Temple's bound with a proved gap for a 15-site piece of the square lattice in the Hubbard model

The sites, with one orbital each, lie on a square grid:

 1   2   3
     4   5   6   7   8
         9  10  11  12
        13  14  15

The 20 nearest-neighbour bonds are 1–2–3, 4–5–6–7–8, 9–10–11–12, 13–14–15, 2–4, 3–5, 5–9, 6–10, 7–11, 8–12, 9–13, 10–14 and 11–15. The Hamiltonian is H = −t Σ hᵢⱼ + U Σ nᵢ↑nᵢ↓, where hᵢⱼ = Σσ (c†ᵢσ cⱼσ + h.c.) hops along a bond. Here t = 1 and U = 8, so energies are in units of t.

With three electrons and total spin 1/2, this finite lattice model has 1,120 multiplets, with energies E₀ ≤ E₁ ≤ …. We bound E₀ from both sides, using only products of the Hamiltonian with vectors.

Bounds are rounded outwards: lower ones (including Temple's ρ) down, and upper ones (the mean energies) up. Differences and percentages come from the printed numbers.

Temple's inequality says that a state with mean energy m and variance σ² gives E₀ ≥ m − σ²/(ρ − m), provided that m < ρ ≤ E₁. It follows from ⟨(H − E₀)(H − ρ)⟩ ≥ 0. A Ritz value for E₁ is an upper bound, so it can't serve as ρ. But the repulsion is positive, so no level Eⱼ falls as U grows, and at U = 0 all are known. The one-electron levels are ±3.00874, ±2.25113, ±1.82343, ±1.31172, ±0.74219, ±0.47002, ±0.25025 and 0. Listing their occupations from the lowest up, the free doublets begin:

level | occupations | energy
E₀ | 21 | −8.26861
E₁ | 201 | −7.84091
E₂ | 12 | −7.51100
E₃ | 2001 | −7.32920
E₄–E₅ | 111 | −7.08330

The free E₁ gives ρ = −7.841, but at U = 8 the best trial state has m = −7.7493726, which is above it. So start from E₂ ≥ −7.512 and raise U in steps, with the start and the steps planned from the numerical low spectrum up to the final U. Eⱼ ≥ x means that at most j levels lie below x, so finding i of them in a window under x leaves at most j − i below the window, there and at all larger U. Residuals verify each value to 10⁻⁴ (<0.01 s in all, without the planning).

U | known | eigenvalues found below that | conclusion
3 | E₂ ≥ −7.512 | −7.5168 | E₁ ≥ −7.517

So ρ = −7.517 is valid at U = 8. The trial states are Lanczos vectors grown from the free ground doublet, which has Σ⟨nᵢ↑nᵢ↓⟩ = 0.00004 + 0.00197 + 2×0.00307 + 0.02746 + 0.01461 + 0.01021 + 0.00139 + 0.01220 + 0.03843 + 0.03301 + 0.00246 + 0.00158 + 0.00775 + 0.00408 = 0.16133, and so m ≈ −8.26861 + 8×0.16133. The tridiagonal matrix begins with −6.98, 5.21, −0.66, 0.20, 3.17 on its diagonal and 2.94, 2.87, 3.39, 4.66 beside it. Lehmann's bound is Temple's for the vector of the same Krylov space that makes it highest. Widths are shares of the 0.772 that m gains in all.

Lanczos steps | m ≥ E₀ | σ² | ρ − m | Temple | width | Lehmann | width
0 | −6.977 | 8.66 | −0.540 | no bound | – | no bound | –
1 | −7.651 | 0.411 | 0.134 | −10.8 | 408% | −10.61 | 383%
2 | −7.714 | 0.111 | 0.197 | −8.28 | 73% | −8.16 | 58%
3 | −7.732 | 0.0625 | 0.215 | −8.03 | 39% | −7.91 | 23%
4 | −7.741 | 0.0247 | 0.224 | −7.86 | 15% | −7.806 | 8.4%
6 | −7.746 | 0.00696 | 0.229 | −7.777 | 4.0% | −7.762 | 2.1%
8 | −7.7484 | 0.00260 | 0.2314 | −7.760 | 1.5% | −7.7528 | 0.57%
10 | −7.7490 | 0.000798 | 0.2320 | −7.7525 | 0.45% | −7.7503 | 0.17%
12 | −7.74922 | 0.000338 | 0.23222 | −7.7507 | 0.19% | −7.74966 | 0.057%
15 | −7.74934 | 0.000103 | 0.23234 | −7.74979 | 0.058% | −7.74946 | 0.016%
20 | −7.7493726 | 0.0000023 | 0.2323726 | −7.749383 | 0.0013% | −7.749378 | 0.00070%

Taking E₀ ≈ −7.7493726, after three steps the upper bound is off by 0.017 and Temple's by 0.28. The inequality allows the admixed states to sit at ρ, 0.232 above E₀, while their typical excitation energy σ²/(m − E₀) is 0.0625/0.017 ≈ 3.7. The numerical E₁ ≈ −7.343 in place of ρ would narrow Temple's last bracket by a factor of 1.75. Temple's last bound is −7.749383, and Lehmann's best gives −7.749378 ≤ E₀ ≤ −7.7493726. This doublet is nondegenerate, with the next at least 0.2323726 higher.